Rydberg blockade on a 6×3 array, at detuning Δ = 2

18 atoms sit on a square grid of spacing 1:
  1  2  3
  4  5  6
  7  8  9
 10 11 12
 13 14 15
 16 17 18
A radius of 2.1 blockades 65 pairs. No such pair may be doubly excited. In units of half the Rabi frequency, H = −Σ σˣᵢ − Δk on the allowed configurations, where k counts excited atoms and Δ = 2. Bound the lowest energy E₀.

Bounds, including those on Hψ/ψ, ⟨k⟩ and the cliques' levels, are rounded outwards (lower ones down, upper ones up). Widths come from the printed bounds.

Keeping the blockade only inside the cliques {1,3}, {2,4,5,6,8}, {7,10,11,13}, {9,12,15}, {14,16,17,18} enlarges the space, which can only lower the energy. Each clique is then a superatom whose drive grows as √size, with lowest level −(2 + √(4 + 4×5))/2 > −3.45, −(2 + √(4 + 4×4))/2 > −3.237, −(2 + √(4 + 4×3))/2 = −3 and −(2 + √(4 + 4×2))/2 > −2.733, so E₀ ≥ −3.45 − 2×3.237 − 3 − 2.733 = −15.657.

Off-diagonal elements are ≤ 0, so E₀ ≥ min Hψ/ψ for any ψ > 0 (Barta). The N(k) configurations with k excitations leave at most F(k) atoms free to be excited. Take ψ = 0.74ᵏ. Then Hψ/ψ (last column) is lowest for an excited set that leaves the most free:
k | N | such a set | its free atoms | F | −k/0.74 − 2k − 0.74F ≥
0 | 1 | {} | {1…18} | 18 | −13.32
1 | 18 | {1} | {6,8…18} | 12 | −12.24
2 | 88 | {1,6} | {10,11,13…18} | 8 | −12.63
3 | 120 | {1,6,10} | {15,17,18} | 3 | −12.28
4 | 32 | {1,6,10,15} | {} | 0 | −13.41
So this ψ gives E₀ ≥ −13.41. From above, ψ = 0.95ᵏ weights the rows by N×0.9025ᵏ ≈ 1, 16.2, 71.7, 88.2, 21.2. The unrounded weights give ⟨k⟩ ≥ 2.566, so E₀ ≤ −(2 + 2/0.95)⟨k⟩ ≤ −10.53.

Now let ψ be any function of k. Barta gives E₀ ≥ −12.61 if every ratio r(k) = ψ(k+1)/ψ(k) has F(k)r(k) ≤ 12.61 − 2k − k/r(k−1). Rounding each down:
  r(0) = 12.61/18 → 0.7
  r(1) = (12.61 − 2 − 1/0.7)/12 → 0.765
  r(2) = (12.61 − 4 − 2/0.765)/8 → 0.749
  r(3) = (12.61 − 6 − 3/0.749)/3 → 0.868
and finally 12.61 − 8 − 4/0.868 ≈ 0.0017 ≥ 0. This is a tridiagonal eigenproblem with squared off-diagonals (k+1)F(k) = 18, 24, 24, 12. Rayleigh's upper bound replaces F(k) by its mean (k+1)N(k+1)/N(k), giving 18, 2²×88/18 ≈ 19.6, 3²×120/88 ≈ 12.3, 4²×32/120 ≈ 4.27.

Or each excited atom brings its own factor:
atoms | neighbours | factor | true occupation ≈
1, 3, 16, 18 | 1: {2,3,4,5,7} | 0.84 | 0.30
2, 17 | 2: {1,3,4,5,6,8} | 0.84 | 0.09
4, 6, 13, 15 | 4: {1,2,5,6,7,8,10} | 0.79 | 0.19
7, 9, 10, 12 | 7: {1,4,5,8,9,10,11,13} | 0.75 | 0.14
5, 14 | 5: {1,2,3,4,6,7,8,9,11} | 0.22 | 0.01
8, 11 | 8: {2,4,5,6,7,9,10,11,12,14} | 0.71 | 0.07
Of the 259 configurations, none is worse than the first of these three:
  {5,12,13} excited, none free: −6 − 1/0.22 − 1/0.75 − 1/0.79 ≥ −13.145
  {5,14} excited, none free: −4 − 2/0.22 ≥ −13.091
  {2,7,14} excited, none free: −6 − 1/0.84 − 1/0.75 − 1/0.22 ≥ −13.070
So E₀ ≥ −13.145, against −13.41 with one factor.

Barta's and Rayleigh's bounds, each optimized separately, with parameters counted after symmetry and widths relative to the 3.1248 that driving provably gains below −8:
  ψ(k), from the two tridiagonal eigenvalues (4 parameters): [−12.6082, −10.7059], 61%
  a factor per excited atom (6 parameters): [−13.0575, −10.8483], 71%
  × a function of k (9 parameters): [−12.2662, −10.9422], 42%
  × a factor per free atom (15 parameters): [−11.4723, −11.0908], 12%
  × pair factors at distance 2 in the blockade graph (31 parameters): [−11.3217, −11.1024], 7.0%
  eigenvector (all 259 configurations): [−11.1249, −11.1248]

Eigenvectors also give E₀ ≥ −10.4355 at Δ = 1.75 and −11.8571 at 2.25. By concavity in Δ, the ground state's ⟨k⟩ lies between 4(11.1248 − 10.4355) = 2.7572 and 4(11.8571 − 11.1248) = 2.9292.